A Coulomb centre in an anisotropic trap

(a) A particle in three dimensions has H = p₁² + (4/9)p₂² + 4p₃² − 1/r + z²/16, with ħ = 1 and momenta p₁, p₂, p₃ along x, y, z. Enclose its lowest energy E₀.
(b) As in (a), with H = p₁² + (4/9)p₂² + 4p₃² − 1/r + z².

Bounds are rounded outwards (lower ones down, upper ones up). Gaps and percentages come from the rounded numbers as printed.

(a) Split the coefficient of pᵢ² as sᵢ² + tᵢ². Expanding Σ‖(sᵢ∂ᵢ + κxᵢ/r)ψ‖² ≥ 0 gives Σsᵢ²pᵢ² ≥ (κ/r)Σsᵢ(1 − xᵢ²/r²) − κ², and the last sum is at least that of the two smallest sᵢ, so κ can be set to cancel the Coulomb term. The rest of each kinetic term goes to the trap, as t²p² + w²x² ≥ tw.

All of the kinetic energy: s = (1, 2/3, 2) needs κ = 1/(2/3 + 1) = 3/5, so E₀ ≥ −9/25 = −0.36.

One share for all axes: s = (12/13, 8/13, 24/13) leaves t = (5/13, 10/39, 10/13), and needs κ = 1/(8/13 + 12/13) = 13/20, so E₀ ≥ −169/400 + 5/26 = −1197/5200 > −0.231.

A share for each axis: s = (1, 2/3, 6/5) leaves t = (0, 0, 8/5), and needs κ = 1/(2/3 + 1) = 3/5, so E₀ ≥ −9/25 + 2/5 = 1/25 = 0.04.

A radial state sees the averages over the axes, (49/27)(−∇² + V) with V = 9r²/784 − 27/(49r); call the bracket's lowest level ε. Take ψ = (1 + r)φ with φ = e^(−3r/4), so that ψ′/φ = 1/4 − 3r/4. Averaging over the normalized φ², ⟨rⁿ⁺¹⟩/⟨rⁿ⟩ = 2(n + 3)/3, so ⟨1/r⟩ = 3/4, ⟨r⟩ = 2, ⟨r²⟩ = 16/3, ⟨r³⟩ = 160/9 and ⟨r⁴⟩ = 640/9. Then
  norm = ⟨r² + 2r + 1⟩ = 16/3 + 4 + 1 = 31/3
  kinetic = ⟨9r²/16 − 3r/8 + 1/16⟩ = 3 − 3/4 + 1/16 = 37/16
  potential = ⟨9r⁴/784 + 9r³/392 + 9r²/784 − 27r/49 − 54/49 − 27/(49r)⟩ = 40/49 + 20/49 + 3/49 − 54/49 − 54/49 − 81/196 = −261/196
and ε ≤ (37/16 − 261/196)/(31/3) = 2307/24304 < 0.095. Hence, from the unrounded value, E₀ ≤ (49/27)ε ≤ 769/4464 < 0.173.

So 0.040 ≤ E₀ ≤ 0.173, a gap of 28% of the kinetic energy (0.481). Numerically (uncertified) E₀ ≈ 0.1375. On the same scale the lower bounds −0.360, −0.231 and 0.040 miss it by 103%, 77% and 20%, and the upper by 7.4%.

(b) All of the kinetic energy: s = (1, 2/3, 2) needs κ = 1/(2/3 + 1) = 3/5, so E₀ ≥ −9/25 = −0.36.

One share for all axes: s = (4/5, 8/15, 8/5) leaves t = (3/5, 2/5, 6/5), and needs κ = 1/(8/15 + 4/5) = 3/4, so E₀ ≥ −9/16 + 6/5 = 51/80 > 0.637.

A share for each axis: s = (1, 2/3, 10/13) leaves t = (0, 0, 24/13), and needs κ = 1/(2/3 + 10/13) = 39/56, so E₀ ≥ −1521/3136 + 24/13 = 55491/40768 > 1.361.

A radial state sees the averages over the axes, (49/27)(−∇² + V) with V = 9r²/49 − 27/(49r); call the bracket's lowest level ε. The state ψ = e^(−a²r²/2) has ⟨rⁿ⁺²⟩/⟨rⁿ⟩ = (n + 3)/(2a²) and ⟨r⟩ = 2/(√π·a), and kinetic energy 3a²/2. So ⟨−∇² + V⟩ = 3a²/2 + 27/(98a²) − 54a/(49√π), which has a minimum near a = 0.713, and a = 7/10 gives ε ≤ 147/200 + 1350/2401 − 27/(35√π) < 0.863. Hence, from the unrounded value, E₀ ≤ (49/27)ε ≤ 207649/88200 − 7/(5√π) < 1.565.

So 1.361 ≤ E₀ ≤ 1.565, a gap of 15% of the kinetic energy (1.33). Numerically (uncertified) E₀ ≈ 1.4948. On the same scale the lower bounds −0.360, 0.637 and 1.361 miss it by 139%, 64% and 10%, and the upper by 5.3%.